The saturation field of a spin-½ Heisenberg strip with three sites, two triangles and one square per cell

Each cell n ∈ ℤ has spins aₙ, bₙ and cₙ of length ½ (ħ = 1), and

H = H₀ − h Sᶻ_total, with H₀ = Σₙ [aₙ·bₙ + aₙ·cₙ + bₙ·aₙ₊₁ + cₙ·aₙ₊₁ − bₙ·bₙ₊₁ − cₙ·cₙ₊₁].

Bracket h_sat, the least h at which the polarized state is a ground state.

Upper bounds are rounded up, after adding a tiny safety margin.

The polarized state has ⟨H₀⟩ = 4 × 1/4 − 2 × 1/4 = 0.5 per cell. A magnon (one spin lowered by a step) of momentum k costs an eigenvalue of h + T, where the Hermitian matrix T has

T_aa = −2, T_bb = −cos k, T_cc = −cos k, T_ab = 0.5 (1 + e^(−ik)), T_ac = 0.5 (1 + e^(−ik)), T_bc = 0.

With u = cos k, det(h + T) = (h − u)(h² − uh − 2h + u − 1). This is h(h − 3)(h − 1) at k = 0 and (h − 2)(h + 1)² at k = π. Over all k, the largest root in h occurs at k = 0. Below it a magnon lowers the energy, so h_sat ≥ h₁ = 3, where det(h + T) = 2(u − 3)(u − 1).

For each spin let ν = ½ − Sᶻ and β = S⁺. Then, summing the quadratic form over sites, H = const + β†(h + T)β + V, with

V = Σₙ [ν(aₙ)ν(bₙ) + ν(aₙ)ν(cₙ) + ν(bₙ)ν(aₙ₊₁) + ν(cₙ)ν(aₙ₊₁) − ν(bₙ)ν(bₙ₊₁) − ν(cₙ)ν(cₙ₊₁)].

At h = 3, with |A|² = A†A, β†(h + T)β = Σₙ [(1/4) |a⁺ₙ + 2b⁺ₙ|² + (1/4) |a⁺ₙ + 2c⁺ₙ|² + (1/4) |2b⁺ₙ + a⁺ₙ₊₁|² + (1/4) |2c⁺ₙ + a⁺ₙ₊₁|² + (1/2) |b⁺ₙ − b⁺ₙ₊₁|² + (1/2) |c⁺ₙ − c⁺ₙ₊₁|²]. Magnons attract through ν(bₙ)ν(bₙ₊₁) and ν(cₙ)ν(cₙ₊₁), so h₁ might not suffice.

From above, H is the sum of the translates of

K = a₂·b₂ + a₂·c₂ + b₁·a₂ + c₁·a₂ − b₁·b₂ − c₁·c₂ − h[aᶻ₂ + (1/2) (bᶻ₁ + bᶻ₂ + cᶻ₁ + cᶻ₂)],

whose polarized state lies below all its states with 1, 2, 3 and 4 magnons beyond h ≈ 3.00000, 2.000, 1.500 and 1.200 respectively (no larger number needs more than the highest of these), so h_sat ≤ 3.00001.

So 3 ≤ h_sat ≤ 3.00001, which is within 0.00001 of h₁.

With coupling g on bₙ·bₙ₊₁ + cₙ·cₙ₊₁, the cluster b₁…b₃ confirms each h₁ as h_sat to 0.00001:

g | h₁ | reached at
each of −0.25, −0.5, −1.5, −2 and −3 | 3 | k = 0